Ground state of 27 particles with the Coulomb repulsion 1/r in a 2D harmonic trap

27 identical classical particles move in 2 dimensions, each with the energy U = ρ²/2 at distance ρ from the centre. Each of the 351 pairs adds v = 1/r, with r the straight-line distance. Enclose the lowest energy E₀ over all configurations.

Bounds are rounded outwards (lower ones down, upper ones up). Gaps come from the printed bounds.

The tangent in r² at r = 3.01 gives v ≥ 0.49833 − 0.018335r² (rounded outwards). As Σ_pairs r² ≤ 27 Σρ², each particle is left with U − 0.495045ρ² ≥ 0, and E₀ ≥ 174.9. A regular 27-gon at ρ = 2.45 has the distances 0.569, 1.13, 1.676, 2.199, 2.693, 3.15, 3.564, 3.93, 4.244, 4.499, 4.694, 4.826, 4.892. Unrounded, they give v = 1.76, 0.885, 0.597, 0.455, 0.371, 0.317, 0.281, 0.254, 0.236, 0.222, 0.213, 0.207, 0.204, with U = 3.0013, so E₀ ≤ 243.1.

The best of 600 numerical descents (one mirror line), with its particles grouped by ρ, and with distances and energies from the unrounded positions:
particles | ρ | azimuths φ (°) | nearest r | ΣU | Σv within
4 | 0.74 to 0.76 | 77 168 257 346 | 1.06 | 1.124 | 5.108
9 | 1.66 to 1.83 | 18 56 98 136 177 217 257 297 337 | 1.08 to 1.17 | 13.697 | 17.140
14 | 2.8 to 2.96 | 0 26 51 77 103 128 154 180 206 231 257 283 308 334 | 1.12 to 1.29 | 56.976 | 30.196
Pairs between rows add 21.685 (1 with 2), 19.994 (1 with 3), 49.470 (2 with 3). The total, verified and rounded up, gives E₀ ≤ 215.390.

Let K(x, x′) = Σ_m K_m(ρ, ρ′) cos m(φ − φ′). If each K_m is a positive semidefinite form in a few functions of ρ, then Σ_ij K, with i = j included, is a sum of squares. Subtracting it and sharing the one-body terms among the pairs gives E₀ ≥ 351 min [v − 2K(x, x′) + W(x) + W(x′)] with W = [U − K(x, x)]/26. With functions adapted to the trial configuration above, a semidefinite program picks K at sampled positions, and the minimum is then bounded rigorously on small cells, and far out by the growth of U. Its dual, the relaxed optimum, is a pair distribution that no configuration need have. The table gives its (uncertified) particle count and mean ρ in zones cut midway between the rows above. Gaps are relative to 27a|v′(a)| = 23.9, with a = 1.13 the median nearest distance.
functions for m = 0, 1, … | relaxed optimum | lower bound | gap | seconds
4 2 2 1 1 | 6.52 at 0.99, 7.98 at 2.14, 12.5 at 2.61 | 204.6 | 45% | 7.1
5 3 3 2 2 1 1 1 | 4.63 at 0.88, 5.96 at 1.67, 16.41 at 2.65 | 211.43 | 17% | 7.0
6 5 4 4 3 3 2 2 2 1 1 1 | 3.02 at 0.68, 9.02 at 1.6, 14.96 at 2.79 | 214.625 | 3.2% | 8.3
8 7 6 6 5 5 4 4 4 3 3 2 2 2 1 1 1 1 | 3.97 at 0.75, 9.26 at 1.76, 13.77 at 2.86 | 215.261 | 0.54% | 22
11 9 9 8 8 7 7 6 6 6 5 5 4 4 4 3 3 2 2 2 2 1 1 1 | 3.9 at 0.75, 9.35 at 1.75, 13.75 at 2.86 | 215.299 | 0.38% | 44

A harmonic costs nothing on a thin ring where its own sum vanishes. On the trial's largest row, the unrounded angles give Σ_ij cos m(φ − φ′) = 4×10⁻⁶, 7×10⁻⁶, 3×10⁻⁵, 0.01, 0.01, 0.0002, 2×10⁻⁷, 0.0002, 0.02, 0.06, 0.0003, 0.0003, 0.0004, 195.7 for m = 1 to 14. Of the best kernel's gap of 0.091 (with shares from unrounded values), 14% is the trial's Σ_ij K. Passing from sampled positions to whole cells loses 66%, and the rest is pairs above the minimum.

The number n of particles with ρ < 2.3125 is 13 in the trial and 13.25 in the best kernel's relaxed optimum. Once n is fixed, pairs with two, one or no particles there can have separate minima. For n = 13 a new kernel gives 78 × 0.612313 + 182 × 0.613516 + 91 × 0.614203 ≥ 215.312. One more kernel is made for n = 0 to 12 together and one for n = 14 to 27 together (110 s in all), and each n takes the best bound from any kernel, the earlier ones included:
n | E, at least
0 to 10 | 215.489
11 | 215.426
12 | 215.362
13 | 215.312
14 | 215.333
15 | 215.377
16 to 27 | 215.422
Bounds above 215.390 rule out all but n = 12 to 15 for a ground state. In all, 215.312 ≤ E₀ ≤ 215.390, a gap of 0.33% against the tangent's 169%.